N-representability conditions beyond T1 and T2: 8 electrons in 6 orbitals of nitrosomethane with its N–O bond stretched to 1.95 Å

Nitrosomethane (CH₃NO, SMILES CN=O), with its N–O bond stretched from 1.21 to 1.95 Å. Its heavy atoms lie in the xy plane. We keep 8 electrons in 6 localized RHF/6-31G* orbitals, and freeze the other 16. Filled in the mean field: 1 = s(O), 2 = σ(N–O), 3 = p(O), 4 = pz(O). Empty: 5 = pz(N), 6 = σ*(N–O).

H = Σ h_pq E_pq + ½ Σ (pq|rs)(E_pq E_rs − δ_qr E_ps), where E_pq = a_p†a_q + b_p†b_q, and a and b annihilate up and down electrons. Our bounds are for this finite model, defined by these rounded integrals, with h_pq = h_qp, (pq|rs) = (qp|rs) = (rs|pq) and all others zero. All energies are in millihartree.
h11 = −5375, h22 = −3415, h33 = −4702, h44 = −4663, h55 = −2612, h66 = −4518, h12 = −161, h13 = −5, h16 = 128, h23 = −5, h26 = 644, h36 = −2, h45 = 259
(11|11) = 797, (11|22) = 365, (11|33) = 762, (11|44) = 751, (11|55) = 263, (11|66) = 716, (22|22) = 684, (22|33) = 358, (22|44) = 361, (22|55) = 589, (22|66) = 449, (33|33) = 787, (33|44) = 699, (33|55) = 261, (33|66) = 671, (44|44) = 764, (44|55) = 269, (44|66) = 663, (55|55) = 704, (55|66) = 342, (66|66) = 720
(12|12) = 19, (13|13) = 156, (14|14) = 152, (15|15) = 3, (16|16) = 136, (23|23) = 6, (24|24) = 8, (25|25) = 47, (26|26) = 111, (34|34) = 38, (35|35) = 1, (36|36) = 36, (45|45) = 15, (46|46) = 35, (56|56) = 10
(11|12) = 3, (11|16) = 12, (11|23) = −1, (11|26) = −150, (11|36) = 1, (11|45) = −69, (22|12) = 13, (22|13) = 3, (22|16) = −64, (22|23) = 2, (22|26) = 113, (22|36) = −1, (22|45) = 26, (33|12) = 9, (33|13) = −1, (33|16) = −9, (33|23) = −1, (33|26) = −135, (33|36) = 1, (33|45) = −61, (44|12) = 9, (44|16) = −10, (44|26) = −131, (44|36) = 1, (44|45) = −69, (55|16) = −43, (55|23) = −1, (55|26) = 135, (55|45) = 46, (66|12) = 12, (66|13) = −1, (66|16) = −22, (66|26) = −110, (66|36) = 1, (66|45) = −47
(12|16) = −48, (12|26) = −8, (13|23) = 4, (13|36) = −9, (14|15) = −21, (14|24) = 6, (14|25) = 7, (14|46) = −9, (14|56) = 1, (15|24) = −1, (15|25) = −3, (15|56) = −1, (16|26) = −7, (16|45) = −6, (23|36) = −13, (24|25) = 9, (24|46) = −13, (24|56) = 5, (25|46) = 1, (25|56) = 20, (26|45) = 33, (34|35) = −5, (46|56) = −4

We want a narrow window on the energy E of the lowest singlet. What should we reach for if even the three-index conditions T1 and T2 aren't enough? The variational 2-RDM (two-electron reduced density matrix) lower bound, or bootstrap, is a semidefinite program. Its unknowns are the one- and two-body moments (expectation values), and it minimizes ⟨H⟩ under conditions that the true state meets. The moments that it finds, the minimizer, need not be those of any state. They can be taken real, and averaged over spin rotations and the changes of orbitals' signs that leave H unchanged. We start with the sum rules ⟨N⟩ = 8, ⟨E_pq N⟩ = 8⟨E_pq⟩ and ⟨S²⟩ = 0, and with ⟨O†O⟩ ≥ 0 for every O that removes two electrons (the P condition), adds two (Q) or moves one (G). Once we have added the three-index conditions, we set a target for the gap. At each step we try several further conditions, and keep the cheapest that meets the target, or else the cheapest that gains at least nine tenths as much as the best.

For orbital 1, say, n1 = E11, m1 = 2 − n1, S1 is its spin, and z1, s1 and d1 project on zero, single and double occupation. A configuration lists the number of electrons in each orbital. The upper bound comes from a trial state, here the lowest singlet eigenvector, at −20962.269. Its main configurations, with their weights rounded down, are 212111 38.6%, 222110 31.7%, 222200 24.5%, 212201 2.7%, 202112 0.49%, 122111 0.42%. Numbers are computed in floating point unless they are called proved. Proved bounds are rounded outwards. Unproved energies and gains can be off by 1 in their last digit, as we round them so that they add up. Working uses the printed numbers, an expectation value given without working uses the unrounded moments, and a 0 may be a small number rounded.

P, Q and G give −20973.628, which leaves a gap of 11.359. We show a few of the moments, rounded, in units of 10⁻⁴. We mostly pick ones that differ a lot from the trial state's, or that a test below depends on.
moment | meaning | trial state | minimizer
m2 | holes in σ(N–O) | 4371 | 4235
m3 | holes in p(O) | 22 | 500
m2n6 | holes in σ(N–O) times electrons in σ*(N–O) | 4560 | 4877
m4n6 | holes in pz(O) times electrons in σ*(N–O) | 4146 | 3799
S3·S5 | spin correlation of p(O) and pz(N) | 0 | −365
E62² | a pair from σ(N–O) to σ*(N–O) | −1436 | −1840
E62E54 | electrons from σ(N–O) to σ*(N–O) and from pz(O) to pz(N) | −5657 | −6971
Against the trial state, the minimizer changes the terms of H that move no electrons by −7.44. Among the others, it saves most on moving two electrons from σ(N–O) and pz(O) to pz(N) and σ*(N–O) (−8.54), then a pair from σ(N–O) to σ*(N–O) (−4.48), then a pair from p(O) to σ*(N–O) (−2.76).

Erdahl's T1 condition is ⟨O†O + OO†⟩ ≥ 0 for any sum O of products of three annihilators. The three-body terms cancel. T2 is like T1, but for products of a creator followed by two annihilators. The negative eigenvalues of the whole T1 matrix, over spin orbitals, add up to −2777 in those units, with most weight on products of the orbitals 256 (11%), 266 (10%), 225 (9%) and 466 (7%). Those of T2 add up to −19718, led by 6†25 (5%), 4†26 (4%), 2†46 (4%) and 2†26 (3%).

To find the numbered tests, we scan thousands of simple inequalities at the minimizer, and pick a few that it breaks, favouring short ones with a large estimated gain.

(1) X = n6 − m2, the electrons in σ(N–O) and σ*(N–O) less 2, takes integer values, so X² ≥ X.
⟨X⟩ = ⟨n6 − m2⟩ = 4562 − 4235 = 327
⟨X²⟩ = ⟨m2 + n6 + 2 z2 + 2 d6 − 2 m2n6⟩ = 4235 + 4562 + 2(210) + 2(326) − 2(4877) = 115
⟨½X(X − 1)⟩ = ½(115) − ½(327) = −106, which is impossible. The trial state gives 58.

(2) An odd number of electrons in σ(N–O), pz(O) and σ*(N–O) leaves a net spin. With Y = m2 − m4 − n6 + 1 and T = S2 + S4 + S6, Y + 2Tz is odd, so its square is at least 1, and averaging over rotations gives 3Y² + 4T² ≥ 3.
⟨Y²⟩ = ⟨1 + 3 m2 − m4 − n6 + 2 z2 + 2 z4 + 2 d6 − 2 m2m4 − 2 m2n6 + 2 m4n6⟩ = 10000 + 3(4235) − 6367 − 4562 + 2(210) + 2(133) + 2(326) − 2(3641) − 2(4877) + 2(3799) = 3676
⟨T²⟩ = ⟨¾ s2 + ¾ s4 + ¾ s6 + 2 S2·S4 + 2 S2·S6 + 2 S4·S6⟩ = ¾(3814) + ¾(6102) + ¾(3909) + 2(−1060) + 2(−2625) + 2(689) ≈ 4377
⟨3Y² + 4T² − 3⟩ = 3(3676) + 4(4377) − 30000 = −1464, which is impossible. The trial state gives 891.

T2′ extends T2 by letting each of its two squares add its own single annihilators, on any of the same orbitals, to O.
Adding all of T1, which costs 2695, leaves 6.861. Adding all of T2′ as well, which costs 30201, leaves 2.931.

Step 1. Together they give −20965.200, which leaves a gap of 2.931. We set a target of 0.1.
moment | meaning | trial state | minimizer
m4 | holes in pz(O) | 7269 | 7016
n5 | electrons in pz(N) | 7259 | 7030
S4·S5 | spin correlation of pz(O) and pz(N) | −4863 | −4707
E62 | an electron from σ(N–O) to σ*(N–O) | −5079 | −5043
E62E54 | electrons from σ(N–O) to σ*(N–O) and from pz(O) to pz(N) | −5657 | −5942
Against the trial state, the minimizer changes the terms of H that move no electrons by +0.75. Among the others, it saves most on moving two electrons from σ(N–O) and pz(O) to pz(N) and σ*(N–O) (−1.83), then an electron from σ(N–O) to σ*(N–O) (−1.73), then a pair from σ(N–O) to σ*(N–O) (−1.52).

We can ask that a few orbitals have a positive reduced density matrix, with only the electron numbers and spins that the other orbitals can complete. Its higher moments are new unknowns, shared with any other condition on those orbitals.
A condition's cost is its number of Lagrange multipliers: one for an equation or inequality, and r(r + 1)/2 for each spin block with r rows, which makes 2034 for P, Q and G. Its least eigenvalue is that of its matrix at the current minimizer, in the moments' units, with a row for each distinct product of operators. Its gain is the rise in the bound when we add it and solve again. A density matrix has a row for each allowed state. Higher moments are chosen to make the least eigenvalue as large as possible, even where kept conditions share them.
To search for good orbitals for a type and size of condition, we find its least eigenvalue on up to 20 sets, and try those where it is lowest.
condition | cost | least eigenvalue | gain
density matrix of {2,4,6} | 91 | −2.9 | 0.139
density matrix of {1,2,4,6} | 507 | −1.7 | 0.283
density matrix of {2,3,4,6} | 507 | −1.8 | 0.306
density matrix of {2,4,5,6} | 507 | −3.4 | 1.931
density matrices of all triples | 1820 | −3.4 | 0.535
We keep the density matrix of {2,4,5,6}, and the gap falls to 1.000.

Step 2.
moment | meaning | trial state | minimizer
m3 | holes in p(O) | 22 | 70
m3n6 | holes in p(O) times electrons in σ*(N–O) | 44 | 106
S3·S5 | spin correlation of p(O) and pz(N) | 0 | −18
E21 | an electron from s(O) to σ(N–O) | 464 | 501
E62 | an electron from σ(N–O) to σ*(N–O) | −5079 | −5080

The Brillouin conditions are ⟨[H, E_pq]⟩ = 0, which holds in any eigenstate.
condition | cost | least eigenvalue | gain
Brillouin conditions | 15 | – | 0.061
density matrix of {3,4,6} | 91 | −0.02 | 0.002
density matrix of {1,2,4,6} | 507 | −0.09 | 0.660
density matrix of {2,3,4,6} | 507 | −0.07 | 0.344
density matrix of {3,4,5,6} | 507 | −0.18 | 0.103
density matrices of all triples | 1820 | −0.07 | 0.023
The last addition has raised the gain of the density matrix of {1,2,4,6} from 0.283 to 0.660. We keep the density matrix of {1,2,4,6}, and the gap falls to 0.340.

Step 3.
moment | meaning | trial state | minimizer
m3 | holes in p(O) | 22 | 55
m3n6 | holes in p(O) times electrons in σ*(N–O) | 44 | 86
S3·S5 | spin correlation of p(O) and pz(N) | 0 | −9
E21 | an electron from s(O) to σ(N–O) | 464 | 469
E63² | a pair from p(O) to σ*(N–O) | −415 | −489

condition | cost | least eigenvalue | gain
density matrix of {3,4,6} | 91 | −0.03 | 0.000
density matrix of {2,3,4,5} | 507 | −0.10 | 0.045
density matrix of {2,3,4,6} | 507 | −0.08 | 0.059
density matrix of {3,4,5,6} | 507 | −0.31 | 0.036
We keep the density matrix of {2,3,4,6}, and the gap falls to 0.281.

Step 4.
moment | meaning | trial state | minimizer
m3 | holes in p(O) | 22 | 42
m4 | holes in pz(O) | 7269 | 7247
m3n6 | holes in p(O) times electrons in σ*(N–O) | 44 | 72
E63² | a pair from p(O) to σ*(N–O) | −415 | −447
E52E64 | electrons from σ(N–O) to pz(N) and from pz(O) to σ*(N–O) | 785 | 808
Against the trial state, the minimizer changes the terms of H that move no electrons by −0.181. Among the others, it saves most on moving two electrons from σ(N–O) and pz(O) to pz(N) and σ*(N–O) (−0.119), then a pair from p(O) to σ*(N–O) (−0.114), then two electrons from s(O) to pz(O) and pz(N) (−0.089).

condition | cost | least eigenvalue | gain
density matrix of {1,2,3} | 91 | 0 | 0.000
density matrix of {1,4,5,6} | 507 | −0.02 | 0.017
density matrix of {2,3,4,5} | 507 | −0.09 | 0.046
density matrix of {3,4,5,6} | 507 | −0.34 | 0.047
The last addition has raised the gain of the density matrix of {3,4,5,6} from 0.036 to 0.047. We keep the density matrix of {3,4,5,6}, and the gap falls to 0.234.

We stop here, at our limit of four steps.

These four additions cost 2028, and fall short of the target. Leaving out each addition in turn would lose 1.866, 0.389, 0.070 and 0.047. With our additions but without T2′, the gap would be 0.590.

For the conditions that we kept, the Lagrange multipliers write H as a constant plus terms with nonnegative expectation values (a sum-of-squares certificate, too long to print). Rounding them and the trial state, checking in exact arithmetic and rounding the result outwards proves −20962.503 ≤ E ≤ −20962.268.
Evaluating the certificate in the trial state shows where the remaining gap is, rounded so as to add up: 0.004 in Q, 0.015 in all of T1, 0.091 in all of T2′, 0.080 in the density matrix of {2,4,5,6}, 0.016 in the density matrix of {1,2,4,6}, 0.014 in the density matrix of {2,3,4,6} and 0.014 in the density matrix of {3,4,5,6}. The other conditions have under 0.001 each.